Spectral gap of a quantum graph with 14 vertices and 16 wires

The wires are AB, AD, FL, HM of length 1; EH, EK, FG, GI, GJ, IJ, IN of length 2; AC, DE, DF, DJ, GH of length 3. The Hamiltonian is −d²/dx², with ψ continuous and outgoing slopes that add up to zero at each vertex, so λ₁ = 0. Bound the gap λ₂. Then enclose the next levels.

Bounds are rounded outwards (lower ones down, upper ones up). Percentages and ratios come from the printed bounds.

Cutting AB, AC, AD, EK, FL, HM or IN disconnects the graph, so rearrangement compares it only with an interval of the same length 33 (Nicaise): λ₂ ≥ π²/1089 ≥ 0.00906.

From above, take ψ linear on each wire, with A = 8, B = 8, C = 12, D = 4, E = 2, F = −1, G = −4, H = −1, I = −6, J = −4, K = 2, L = −1, M = −1, N = −8.

wire | ℓ | ∫ψ′² | ∫ψ | ∫ψ²
AB | 1 | 0 | 8 | 64
AC | 3 | 16/3 | 30 | 304
AD | 1 | 16 | 6 | 112/3
DE | 3 | 4/3 | 9 | 28
DF | 3 | 25/3 | 9/2 | 13
DJ | 3 | 64/3 | 0 | 16
EH | 2 | 9/2 | 1 | 2
EK | 2 | 0 | 4 | 8
FG | 2 | 9/2 | −5 | 14
FL | 1 | 0 | −1 | 1
GH | 3 | 3 | −15/2 | 21
GI | 2 | 2 | −10 | 152/3
GJ | 2 | 0 | −8 | 32
HM | 1 | 0 | −1 | 1
IJ | 2 | 2 | −10 | 152/3
IN | 2 | 2 | −14 | 296/3
all | 33 | 211/3 | 6 | 2224/3

With its mean removed, λ₂ ≤ (211/3)/(2224/3 − 6²/33) = 2321/24428 ≤ 0.09502.

On all such functions, ∫ψ′² − 0.093∫ψ² has the diagonal (2.178, 0.969, 0.2403, 1.69, 1.116, 1.647, 1.554, 1.647, 1.314, 1.116, 0.438, 0.969, 0.969, 0.438) and the off-diagonals −1.0155 for ℓ = 1, −0.531 for ℓ = 2 and −0.3798 for ℓ = 3. Of its pivots 2.18, 0.496, 0.111, −0.317, 1.57, 1.97, 1.41, 1.37, 1.10, 0.807, 0.196, 0.345, 0.117, 0.010, one is negative, so these functions' gap exceeds 0.093. The rest of a general ψ vanishes at the vertices, adds its energy without a cross term, and costs at least π²/9. By Cauchy–Schwarz, 1/λ₂ ≤ 1/0.093 + 9/π², so λ₂ ≥ 0.08572. Dividing the wires into equal elements, the same two arguments give:

length | nodes | lower | upper | width/upper | time
1 | 31 | 0.08951 | 0.09034 | 0.92% | 2 ms
1/2 | 64 | 0.08963 | 0.08984 | 0.23% | 3 ms
1/4 | 130 | 0.089657 | 0.089709 | 0.058% | 10 ms
1/8 | 262 | 0.089664 | 0.089678 | 0.016% | 50 ms

On a wire of length ℓ, a solution of energy k² is fixed by its end values, which allows an exact count. The number of levels below k² is Σ⌊kℓ/π⌋ plus the number of negative Gaussian pivots of the vertex matrix with diagonal Σ cot kℓ and off-diagonals −1/sin kℓ.

Here every kℓ is below π, so only the pivots count.

k | pivots, A to N | count
0.29944 | 7.27, 1.66, 0.358, −1.23, 5.05, 6.48, 4.71, 4.56, 3.69, 2.59, 0.648, 1.14, 0.364, 0.00011 | 1
0.29945 | 7.27, 1.66, 0.358, −1.24, 5.05, 6.48, 4.71, 4.56, 3.69, 2.59, 0.647, 1.14, 0.364, −0.00017 | 2

The count alone gives 0.0896643 ≤ λ₂ ≤ 0.0896704, and its lower bound is 9.9 times the first one.

The same count encloses the next levels, here beside Friedlander's lower bound (nπ/66)² and the levels ((n − 1)π/33)² of an interval, which are no bound in general.

n | Friedlander | interval | lower | upper
3 | 0.0203 | 0.0363 | 0.1038 | 0.1039
4 | 0.0362 | 0.0816 | 0.2226 | 0.2227
5 | 0.0566 | 0.145 | 0.2938 | 0.2939
6 | 0.0815 | 0.227 | 0.4018 | 0.4019
7 | 0.111 | 0.326 | 0.5123 | 0.5125
8 | 0.145 | 0.444 | 0.7686 | 0.7687
9 | 0.183 | 0.580 | 0.8707 | 0.8708
10 | 0.226 | 0.734 | 1.072 | 1.073
11 | 0.274 | 0.906 | 1.227 | 1.228
12 | 0.326 | 1.10 | 1.515 | 1.516